Where Temple's bound loses for ¹Σ⁺, ³Σ⁺ and ³Π in BHeH⁶⁺ (line, R = 0.6 bohr)

Two electrons move in the continuum around fixed nuclei: B, He and H lie on a line in that order, with spacing R, where R = 0.6. In atomic units Ĥ = h₁ + h₂ + 1/r₁₂, with h = −∇²/2 − 5/r_B − 2/r_He − 1/r_H. Energies omit the nuclear repulsion, 2/0.6 + 10/0.6 + 5/1.2 ≈ 24.167. The point group is C∞v, of whose rotations about the z axis only multiples of 45° are used to sort the states. In each of the sectors ¹Σ⁺ (totally symmetric), ³Σ⁺ and ³Π (transforming like x), the levels are E₀ ≤ E₁ ≤ …, with each multiplet counted once. How is a trial function's residual spread over kinetic energy, and what does weighting it gain?

Bounds are rounded outwards (lower ones and ρ down, upper ones up), and gaps and percentages come from the printed numbers. Gaps, w and w·m are rounded up, and shares of ‖r‖² down.

Certified lower bounds on the levels of h include −16.805 (1σ), −8.795 (2σ), −6.209 (1π), −5.427 (3σ), −4.266 (4σ), −3.585 (2π) and −3.008 (3π). Their sums bound the levels of Ĥ, as the repulsion is positive. Bazley's projection, 1/r₁₂ ≥ (Q r₁₂ Q)⁻¹ with Q spanned by the pairs of 38 orbitals, restores part of it:

sector | some low configurations without repulsion | Bazley's E₀ ≥ | Bazley's E₁ ≥
¹Σ⁺ | (1σ)² −33.610, 1σ 2σ −25.600, 1σ 3σ −22.232 | −30.932 | −23.983
³Σ⁺ | 1σ 2σ −25.600, 1σ 3σ −22.232, 1σ 4σ −21.071 | −24.307 | −21.191
³Π | 1σ 1π −23.014, 1σ 2π −20.390, 1σ 3π −19.813 | −21.792 | −19.608

For a normalized ψ of K symmetrized correlated Gaussians, λ = ⟨Ĥ⟩ is an upper bound and r = (Ĥ − λ)ψ is the residual. If λ < ρ ≤ E₁, then (Ĥ − E₀)(Ĥ − ρ) ≥ 0, which gives Temple's E₀ ≥ λ − ‖r‖²/(ρ − λ). Even with half its kinetic energy, h is certified to stay above −31. So with T the electrons' kinetic energy and any s > 0, Ĥ + c ≥ (T + s)/2 for c = 62 + s/2. Dividing the product by Ĥ + c discounts the residual's short wavelengths, and gives the weighted bound E₀ ≥ λ − μ(ρ + c)/(ρ − λ) for a certified μ ≥ 2⟨r|(T + s)⁻¹|r⟩. Both norms are rounded up far enough to cover the rounding of λ.

Both norms come from m(t) = ⟨r|exp(−tT)|r⟩, in which kinetic energies above about 1/t are damped: ‖r‖² = m(0), and μ must be at least 2∫exp(−st)m(t)dt over t > 0. That integrand is convex, so trapezoids overestimate it, and any μ ≥ Σ w·m will do. The weight w is exp(−st) times the lengths of the intervals beside t, with 2/s for the unbounded one. Each sector's first table has m for several bases, and that sum for the largest, all rounded up. Its second compares some smaller bases' gaps with their error, estimated by the height δ of their λ above the best one.

¹Σ⁺ has ρ = −23.983, s = 20 and c = 72:

t | m, K = 16 | m, K = 64 | m, K = 256 | w | w·m
0 | 61.3 | 10.7 | 2.41 | 5.00×10⁻⁸ | 1.21×10⁻⁷
5×10⁻⁸ | not computed | not computed | 0.376 | 2.00×10⁻⁷ | 7.52×10⁻⁸
2×10⁻⁷ | not computed | not computed | 0.0740 | 9.50×10⁻⁷ | 7.03×10⁻⁸
1×10⁻⁶ | not computed | 1.96 | 0.0120 | 4.80×10⁻⁶ | 5.76×10⁻⁸
5×10⁻⁶ | not computed | 0.631 | 0.00340 | 1.90×10⁻⁵ | 6.46×10⁻⁸
2×10⁻⁵ | 17.2 | 0.250 | 0.00120 | 9.50×10⁻⁵ | 1.14×10⁻⁷
0.0001 | 5.41 | 0.0710 | 0.000393 | 0.000480 | 1.89×10⁻⁷
0.0005 | 1.87 | 0.0205 | 0.000135 | 0.00189 | 2.56×10⁻⁷
0.002 | 0.571 | 0.00615 | 4.53×10⁻⁵ | 0.00913 | 4.14×10⁻⁷
0.01 | 0.115 | 0.00107 | 7.44×10⁻⁶ | 0.0393 | 2.93×10⁻⁷
0.05 | 0.0164 | 0.000103 | 6.00×10⁻⁷ | 0.0516 | 3.10×10⁻⁸

The sum is at most 1.69×10⁻⁶. With μ = 1.69×10⁻⁶ and λ = −30.6822177 the gap is 1.69×10⁻⁶·48.017/6.6992177 ≤ 0.0000122, against Temple's 2.41/6.6992177 ≤ 0.360. So E₀ ∈ [−30.6822299, −30.6822177].

K | λ | δ | ‖r‖² | μ | Temple gap/δ | weighted gap/δ
1 | −28.348 | 2.33 | 335 | 3.79 | 33 | 18
2 | −30.042 | 0.640 | 297 | 1.19 | 77 | 15
4 | −30.430 | 0.252 | 205 | 0.401 | 126 | 12
8 | −30.634 | 0.0482 | 101 | 0.103 | 315 | 15
32 | −30.6811 | 0.00112 | 23.5 | 0.00241 | 3133 | 15

³Σ⁺ has ρ = −21.191, s = 20 and c = 72:

t | m, K = 16 | m, K = 64 | m, K = 256 | w | w·m
0 | 68.5 | 13.7 | 2.08 | 2.00×10⁻⁷ | 4.16×10⁻⁷
2×10⁻⁷ | not computed | not computed | 0.201 | 1.00×10⁻⁶ | 2.01×10⁻⁷
1×10⁻⁶ | not computed | not computed | 0.0453 | 4.80×10⁻⁶ | 2.18×10⁻⁷
5×10⁻⁶ | not computed | 2.35 | 0.0134 | 1.90×10⁻⁵ | 2.55×10⁻⁷
2×10⁻⁵ | not computed | 0.935 | 0.00511 | 9.50×10⁻⁵ | 4.86×10⁻⁷
0.0001 | 15.4 | 0.287 | 0.00192 | 0.000480 | 9.22×10⁻⁷
0.0005 | 5.14 | 0.0786 | 0.000723 | 0.00189 | 1.37×10⁻⁶
0.002 | 1.77 | 0.0246 | 0.000264 | 0.00913 | 2.42×10⁻⁶
0.01 | 0.372 | 0.00498 | 4.97×10⁻⁵ | 0.0393 | 1.96×10⁻⁶
0.05 | 0.0386 | 0.000610 | 4.00×10⁻⁶ | 0.0516 | 2.07×10⁻⁷

The sum is at most 8.46×10⁻⁶. With μ = 8.46×10⁻⁶ and λ = −24.284863 the gap is 8.46×10⁻⁶·50.809/3.093863 ≤ 0.000139, against Temple's 2.08/3.093863 ≤ 0.673. So E₀ ∈ [−24.285002, −24.284863].

K | λ | δ | ‖r‖² | μ | Temple gap/δ | weighted gap/δ
1 | −21.878 | 2.41 | 218 | 3.30 | 132 | 101
2 | −23.401 | 0.884 | 207 | 1.16 | 106 | 30
4 | −23.914 | 0.371 | 147 | 0.447 | 146 | 22
8 | −24.153 | 0.132 | 107 | 0.212 | 274 | 28
16 | −24.258 | 0.0269 | 68.5 | 0.0569 | 830 | 35

³Π has ρ = −19.608, s = 20 and c = 72 (its Gaussians also reach ³Φ, which Bazley's bound puts above −18.345):

t | m, K = 16 | m, K = 64 | m, K = 256 | w | w·m
0 | 40.2 | 8.09 | 1.85 | 1.00×10⁻⁶ | 1.85×10⁻⁶
1×10⁻⁶ | not computed | not computed | 0.0441 | 5.00×10⁻⁶ | 2.21×10⁻⁷
5×10⁻⁶ | not computed | 0.764 | 0.0157 | 1.90×10⁻⁵ | 2.99×10⁻⁷
2×10⁻⁵ | 13.4 | 0.327 | 0.00794 | 9.50×10⁻⁵ | 7.55×10⁻⁷
0.0001 | 3.69 | 0.0996 | 0.00374 | 0.000480 | 1.80×10⁻⁶
0.0005 | 1.22 | 0.0334 | 0.00156 | 0.00189 | 2.95×10⁻⁶
0.002 | 0.529 | 0.0132 | 0.000597 | 0.00913 | 5.46×10⁻⁶
0.01 | 0.142 | 0.00281 | 0.000146 | 0.0393 | 5.74×10⁻⁶
0.05 | 0.0214 | 0.000327 | 1.89×10⁻⁵ | 0.0516 | 9.76×10⁻⁷

The sum is at most 2.01×10⁻⁵. With μ = 2.01×10⁻⁵ and λ = −21.763159 the gap is 2.01×10⁻⁵·52.392/2.155159 ≤ 0.000489, against Temple's 1.85/2.155159 ≤ 0.859. So E₀ ∈ [−21.763648, −21.763159].

K | λ | δ | ‖r‖² | μ | Temple gap/δ | weighted gap/δ
2 | −21.185 | 0.578 | 172 | 0.844 | 189 | 49
4 | −21.572 | 0.191 | 123 | 0.281 | 328 | 39
8 | −21.713 | 0.0502 | 77.2 | 0.0858 | 731 | 43
16 | −21.753 | 0.0102 | 40.2 | 0.0177 | 1837 | 42
32 | −21.7618 | 0.00136 | 14.2 | 0.00279 | 4848 | 50

At most 2.72 m(t) of ‖r‖² can lie at kinetic energies T < 1/t, so the rest lies higher. That share is shown for the largest basis, using a lower bound on its ‖r‖². The table also gives the factors by which the error and the two norms fall as K grows, and the enclosure's width relative to the ionization energy (the ion's ground energy, from a separate trial function, less this level's upper bound: −16.803 + 30.682 = 13.879 for ¹Σ⁺, −16.803 + 24.284 = 7.481 for ³Σ⁺, −16.803 + 21.763 = 4.960 for ³Π).

sector | share of ‖r‖² | K | δ falls by | μ by | ‖r‖² by | width | seconds for the largest basis
¹Σ⁺ | 1 − 2.72·0.0740/2.39 ≥ 91% at T > 5000000 | 4 → 32 | 225 | 166 | 8.7 | 0.000088% | 47
³Σ⁺ | 1 − 2.72·0.201/2.07 ≥ 73% at T > 5000000 | 4 → 16 | 14 | 7.9 | 2.1 | 0.0019% | 47
³Π | 1 − 2.72·0.0441/1.84 ≥ 93% at T > 1000000 | 8 → 32 | 37 | 31 | 5.4 | 0.0099% | 73